Be³⁺ in a spherical cavity with a harmonic potential: Temple and Lehmann bounds

In atomic units, H = −½∇² − 4/r + 2r² acts in the 3D continuum region r < 1.5, with ψ = 0 at r = 1.5. Enclose E, the lowest level with ℓ = 0. Levels are counted within that sector.

Bounds, including intermediate ones, are rounded outwards (lower ones down, upper ones up). Gaps and percentages come from the printed numbers.

If E < ρ ≤ E₂, the second level, then (H − E)(H − ρ) ≥ 0. That gives Temple's E ≥ ⟨H⟩ − variance/(ρ − ⟨H⟩) whenever ⟨H⟩ < ρ. The term 2r² is at least 0. Removing the wall at r = 1.5 lowers every level, to the Coulomb level n = 2, so E₂ ≥ −4²/(2·2²) = −2.000. A share 0.95 of the kinetic energy holds −4/r above its level n = 1, −8/0.95. The other 0.05 sees the empty cavity, whose second level exceeds 8.772, so E₂ ≥ 0.05·8.772 − 8/0.95 ≥ −7.983. The tangent 4/r ≤ (1/8)/r² + 32 turns the empty cavity's Bessel order 1/2 into 0. That function's second positive zero exceeds 5.52, so E₂ ≥ 5.52²/4.5 − 32 ≥ −25.23. Take ρ = −2.

Put r = 1.5x and write the radial function as f(x). On 0 < x < 1,
  Hf = [−4x f″ − 8f′ − (48 − 81x³)f]/(18x).
The measure is x² dx, and f needs f(1) = 0. The first four basis functions are
  f₁ = 1 − x,  Hf₁ = −(20/9)/x + 8/3 + (9/2)x² − (9/2)x³
  f₂ = x − x²,  Hf₂ = −(4/9)/x − 4/3 + (8/3)x + (9/2)x³ − (9/2)x⁴
  f₃ = x² − x³,  Hf₃ = −4/3 + (8/3)x² + (9/2)x⁴ − (9/2)x⁵
  f₄ = x³ − x⁴,  Hf₄ = −(8/3)x + (16/9)x² + (8/3)x³ + (9/2)x⁵ − (9/2)x⁶
i, j | ⟨fᵢ, fⱼ⟩ | ⟨fᵢ, Hfⱼ⟩ | ⟨Hfᵢ, Hfⱼ⟩
1, 1 | 1/30 | −199/1890 | 57293/45360
1, 2 | 1/60 | −379/15120 | 44287/90720
2, 2 | 1/105 | 23/7560 | 11953/41580
1, 3 | 1/105 | −11/2520 | 11161/41580
2, 3 | 1/168 | 47/5040 | 13537/55440
3, 3 | 1/252 | 17/1386 | 283487/1081080
1, 4 | 1/168 | 29/15120 | 100097/498960
2, 4 | 1/252 | 211/20790 | 760657/3243240
3, 4 | 1/360 | 1007/83160 | 200929/720720
4, 4 | 1/495 | 19373/1621620 | 168907/540540

Alone, f₁ has ⟨H⟩ = −199/63 ≈ −3.16 and variance 27.91. Subtracting 27.91/1.16 ≈ 24.1 gives E ≥ −27.3.
The 2×2 secular equation 1008ε² + 1672ε − 24097 = 0 has roots −5.7885 and 4.1299 (rounded up), so E ≤ −5.7885. Lehmann's vector, which maximizes the Temple bound, is near
  f = f₁ − f₂ = 1 − 2x + x²,
  Hf = −(16/9)/x + 4 − (8/3)x + (9/2)x² − 9x³ + (9/2)x⁴,
with ⟨H⟩ = −197/36 ≈ −5.472 and variance 30.346. Subtracting 30.346/3.472 ≈ 8.74 gives E ≥ −14.22.
The 3×3 secular equation 2376ε³ − 25152ε² − 228921ε + 524321 = 0 has roots −7.1636, 1.9497 and 15.800 (rounded up), so E ≤ −7.1636. Lehmann's vector is near
  f = f₁ − 2f₂ + f₃ = 1 − 3x + 3x² − x³,
  Hf = −(4/3)/x + 4 − (16/3)x + (43/6)x² − (27/2)x³ + (27/2)x⁴ − (9/2)x⁵,
with ⟨H⟩ = −369/55 ≈ −6.709 and variance 26.21. Subtracting 26.21/4.709 ≈ 5.566 gives E ≥ −12.28.
The 4×4 secular equation ε⁴ − 41.5346ε³ + 133.924ε² + 3094.12ε − 5578.80 ≈ 0 has roots −7.5732, 1.7398, 11.958 and 35.411 (rounded up), so E ≤ −7.5732. Lehmann's vector is near
  f = 2f₁ − 8f₂ + 11f₃ − 5f₄ = 2 − 10x + 19x² − 16x³ + 5x⁴,
  Hf = −(8/9)/x + 4/3 − 8x + (265/9)x² − (175/3)x³ + (171/2)x⁴ − 72x⁵ + (45/2)x⁶,
with ⟨H⟩ = −54031/7254 ≈ −7.448 and variance 9.338. Subtracting 9.338/5.448 ≈ 1.714 gives E ≥ −9.17.

More polynomials close the gap, which is given relative to Δ = E₂ − E ≈ 9.38:
functions | Ritz upper | Temple with Ritz's vector | Lehmann lower | gap/Δ | seconds
1 | −3 | −28 | −28 | 2.7 | 0.001
2 | −5.7 | −16.4 | −14.1 | 0.90 | 0.002
3 | −7.1 | −12.7 | −11.8 | 0.50 | 0.003
4 | −7.5 | −9.3 | −9.1 | 0.17 | 0.004
6 | −7.645 | −7.671 | −7.659 | 0.0015 | 0.009
8 | −7.645684 | −7.645792 | −7.645728 | 4.7e-6 | 0.01
11 | −7.6456857678 | −7.6456857746 | −7.6456857699 | 2.2e-10 | 0.02

The lower bound that each floor gives, with four functions (the last is min Hψ/ψ for a polynomial with one node):
floor | ρ | Lehmann
free atom | −2 | −9.08
shared kinetic energy | −7.983 | no bound
inverse-square tangent | −25.23 | no bound
local energy | 1.73 | −8.45
At ρ = −2, raising the lower bound from −9.1 to −7.6456857699 closes 91% of the 4-function gap.

Local-energy bounds on the same level with ∂ψ/∂r = −σψ at r = 1.5:
σ | lower | upper
0 | −7.6555 | −7.6554
0.7 | −7.6539 | −7.6538
7 | −7.6490 | −7.6489
∞ (ψ = 0) | −7.6457 | −7.6456